Is Seidl's plan optimal for three electrons with a softened Coulomb repulsion?

On a continuous line, the unit cells from x = 0 to 9 have constant densities ρ = A 0.15, B 0.15, C 0.25, D 0.5, E 0.95, F 0.5, G 0.25, H 0.15, J 0.1. Pairs at distance d repel with w = 1/√(d² + 6.25). V is the least mean repulsion of any plan, a joint distribution of the 3 positions with density ρ.

Bounds on V are rounded outwards (lower ones down, upper ones up), and percentages come from the printed numbers. Numbers after “at least” are rounded down, and those after “within” up, as is the constant κ.

With ∫xρ = 13.3 and ∫x²ρ = 68.90, the mean d² of a pair is at most (68.90 − 176.89/3) ≈ 9.94, which would need a fixed centre of mass. As w is falling and convex in d², V ≥ 0.745.

The running totals of ρ are 0.15, 0.3, 0.55, 1.05, 2, 2.5, 2.75, 2.9, 3. Seidl's plan puts particles where they reach t, t + 1 and t + 2, for t uniform in (0, 1), moving linearly through
t | positions | repulsion, at the unrounded positions
0 | 0, 3.9, 5 | 0.761
0.05 | 0.33, 4, 5.1 | 0.777
0.15 | 1, 4.11, 5.3 | 0.813
0.3 | 2, 4.26, 5.6 | 0.877
0.5 | 2.8, 4.47, 6 | 0.920
0.55 | 3, 4.53, 6.2 | 0.920
0.75 | 3.4, 4.74, 7 | 0.877
0.9 | 3.7, 4.89, 8 | 0.813
1 | 3.9, 5, 9 | 0.754
Integrating over t gives V ≤ 0.8547131. The plan would be optimal if w were convex in d, but w is concave below d ≈ 1.77. The tangent at d = 3.19 stays under w down to 0, and using it on that stretch makes w convex and gives V ≥ 0.8325225. The two differ because neighbours come within 1.10.

A plan on cell centres becomes a continuous one, with the same distances, when all particles slide together across their cells. This one gives V ≤ 0.8588:
probability | cells | d | repulsion, rounded
0.15 | AEF | 4, 5, 1 | 0.2120 + 0.1789 + 0.3714 = 0.7623
0.15 | BEF | 3, 4, 1 | 0.2561 + 0.2120 + 0.3714 = 0.8395
0.2 | CEF | 2, 3, 1 | 0.3123 + 0.2561 + 0.3714 = 0.9398
0.05 | CEG | 2, 4, 2 | 0.3123 + 0.2120 + 0.3123 = 0.8366
0.05 | DDG | 0, 3, 3 | 0.4000 + 0.2561 + 0.2561 = 0.9122
0.15 | DEG | 1, 3, 2 | 0.3714 + 0.2561 + 0.3123 = 0.9398
0.15 | DEH | 1, 4, 3 | 0.3714 + 0.2120 + 0.2561 = 0.8395
0.1 | DEJ | 1, 5, 4 | 0.3714 + 0.1789 + 0.2120 = 0.7623

For a lower bound, take any plan and round each coordinate up or down at random, independently and without bias, to a mesh of spacing h. That adds a variance of h²/6 on average, so if w″ ≤ κ the repulsion rises by at most κh²/6 for each pair, or κh²/2 in all. Here w″ peaks at d² = 9.375, and κ = 0.013 suffices. Whatever the plan, each cell's weight goes equally to its ends, giving node occupations m. So for any potential u on the nodes, the rounded plan costs at least the mesh bound, Σmu + min(repulsion − Σu), minimized over all their configurations. For h = 1, with an optimal u rounded:
x = 0, 1, 2, 3, 4, 5, 6, 7, 8, 9: m = 0.075, 0.15, 0.2, 0.375, 0.725, 0.725, 0.375, 0.2, 0.125, 0.05; u = 0, 0.0691, 0.1573, 0.2616, 0.3383, 0.3383, 0.2616, 0.1573, 0.0691, 0
Rounded down, Σmu is 0.76865 and the minimum is 0.07824, with particles at 2, 5 and 5.

Finer meshes, with upper bounds from sliding plans across cells of side h (the best of which stands for V in gap/V), give
h | nodes | mesh bound | κh²/2, rounded up | V ≥ | V ≤ | gap/V | time
1 | 10 | 0.8468 | 0.0065 | 0.8403 | 0.8588 | 2.2% | 0.02 s
1/2 | 19 | 0.8504 | 0.0017 | 0.8487 | 0.8545 | 0.68% | 0.02 s
1/4 | 37 | 0.85179 | 0.00041 | 0.85138 | 0.85281 | 0.17% | 0.04 s
1/8 | 73 | 0.85212 | 0.00011 | 0.85201 | 0.85239 | 0.045% | 0.1 s
1/16 | 145 | 0.852213 | 0.000026 | 0.852187 | 0.852278 | 0.011% | 0.5 s
1/32 | 289 | 0.8522356 | 0.0000064 | 0.8522292 | 0.8522511 | 0.0026% | 3 s

In the finest mesh plan, particles can coincide, and the centre of mass has variance 0.47, against 0.64 in Seidl's. A particle's mean distance to its nearest neighbour, by its cell, is (uncertified)
cell | A | B | C | D | E | F | G | H | J
Seidl's plan | 3.52 | 2.68 | 1.89 | 1.29 | 1.33 | 1.29 | 1.89 | 2.68 | 3.55
mesh plan | 3.67 | 3.23 | 2.11 | 0.87 | 1.04 | 0.97 | 2.22 | 3.11 | 3.72

The best of these bounds are 0.8522292 ≤ V ≤ 0.8522511, so Seidl's plan is too high by at least 0.28%. Changing the range in w = 1/√(d² + s), and taking the better of the mesh h = 1/16 and the bounds from Seidl's plan:
s | V ≥ | V ≤ | Seidl's plan | which is
1 | 1.24266 | 1.24304 | 1.24304 | within 0.031%, but not proved optimal
2.25 | 1.09338 | 1.09352 | 1.09352 | within 0.013%, but not proved optimal
16 | 0.62236 | 0.62240 | 0.62783 | too high by at least 0.87%
56.25 | 0.372993 | 0.373003 | 0.375588 | too high by at least 0.69%